Certified correlations of a spin-½ Heisenberg strip with four sites, two triangles and one square per cell

Each cell n ∈ ℤ has spins aₙ, bₙ, cₙ and dₙ of length ½ (ħ = 1), and

H = Σₙ [aₙ·bₙ + bₙ·dₙ + aₙ·cₙ + cₙ·dₙ + bₙ·cₙ + bₙ·aₙ₊₁ + dₙ·bₙ₊₁].

Bound the mean of O = aₙ·cₙ, averaged over n, in every ground state, and then other correlations.

Bounds, including those on probabilities, are rounded outwards (lower ones down, upper ones up). Widths and probabilities come from the printed bounds.

The spectrum of O runs from −0.75 to 0.25. A matrix-product state of bond dimension χ = 48 has energy at most U = −2.0542 per cell. A ground state of H is a trial state for H + tΣₙO, so if that operator's energy is at least L(t), then t⟨O⟩ ≥ L(t) − U.

For t = 2, that operator is the sum of the translates of

K = a₂·b₂ + b₁·d₁ + 3 a₂·c₂ + c₁·d₁ + 0.526 b₁·c₁ + 0.474 b₂·c₂ + b₁·a₂ + d₁·b₂.

The sectors of K begin at −3.4789 for total spin 0, −3.4793 for 1, −1.515 for 2 and 2.25 for 3. So ⟨O⟩ ≥ (−3.480 + 2.0542)/2 ≥ −0.713.

For t = −1, take

K = a₂·b₂ + b₂·d₂ + 0.514 c₁·d₁ + 0.486 c₂·d₂ + b₂·c₂ + b₂·a₃ + d₁·b₂.

The sectors of K begin at −1.896 for total spin ½, −1.895 for 3/2, −1.510 for 5/2 and 1.5 for 7/2. So ⟨O⟩ ≤ (−1.896 + 2.0542)/(−1) ≤ −0.158.

Averaged over translations, any state's density matrix on the consecutive sites a₁, b₁, c₁, d₁, a₂, b₂, c₂, d₂, a₃, b₃, c₃ (written a₁…c₃) has equal marginals on its first and last seven spins. Minimizing the energy over all such matrices, at round values of t picked with hindsight from the optimization below, gives:

t | L(t) | ⟨O⟩
−1 | −1.796 | ≤ −0.258
−0.5 | −1.900 | ≤ −0.308
−0.2 | −2.0068 | ≤ −0.237
0.5 | −2.364 | ≥ −0.620
1 | −2.671 | ≥ −0.617
2 | −3.346 | ≥ −0.646

With t optimized for each side, and shown rounded, the interval closes as follows. Each row rests on separate certificates, which are not printed. Widths are fractions of the operator's spectral range.

best cluster tried of each length, by L(0) | L(0) | best t (lower, upper) | ⟨O⟩ | width | time
b₁…c₂ | −2.25001 | 2.06, −1.08 | −0.713 to 0.032 | 75% | 0.08 s
c₁…a₃ | −2.204 | 2.3, −0.854 | −0.716 to −0.199 | 52% | 0.1 s
b₁…a₃ | −2.201 | 2.13, −0.928 | −0.696 to −0.204 | 49% | 0.1 s
a₁…a₃ | −2.129 | 1.15, −0.622 | −0.671 to −0.275 | 40% | 0.2 s
d₁…a₄ | −2.102 | 0.75, −0.509 | −0.616 to −0.305 | 31% | 0.5 s
a₁…c₃ | −2.096 | 0.71, −0.479 | −0.613 to −0.309 | 30% | 3 s

Without any U, a₁…c₃ allows −0.75 to 0.25; with U = −1.24999 (χ = 1), −0.75 to 0.25; with U = −1.74 (χ = 2), −0.749 to 0.039; with U = −1.995 (χ = 4), −0.671 to −0.212; with U = −2.047 (χ = 8), −0.622 to −0.295.

The same method bounds other means. The last two columns, from the density matrix that gives L(0) and from the trial state, are uncertified.

operator | spectral range | proved on a₁…c₃ | width | at L(0) | trial state
aₙ·bₙ | 1 | −0.491 to −0.162 | 33% | −0.334 | −0.358
aₙ·cₙ | 1 | −0.613 to −0.309 | 30% | −0.477 | −0.470
bₙ·cₙ | 1 | 0.090 to 0.245 | 16% | 0.203 | 0.210
bₙ·aₙ₊₁ | 1 | −0.484 to −0.196 | 29% | −0.339 | −0.304
dₙ·aₙ₊₁ | 1 | 0.078 to 0.227 | 15% | 0.171 | 0.167
cₙ·aₙ₊₁ | 1 | −0.281 to 0.006 | 29% | −0.137 | −0.123
aₙ·dₙ | 1 | 0.166 to 0.249 | 8.3% | 0.229 | 0.222
cₙ·bₙ₊₁ | 1 | 0.086 to 0.230 | 14% | 0.178 | 0.150
aₙ·aₙ₊₁ | 1 | 0.026 to 0.228 | 20% | 0.154 | 0.134

These averages over n have consequences. The spins aₙ and cₙ are entangled for at least some n, as −0.309 < −0.25, the limit for separable states, and form a singlet with mean probability 55.9 to 86.3%. The term bₙ·cₙ has a positive mean energy, at least 0.090. The sign of ⟨cₙ·aₙ₊₁⟩ stays open.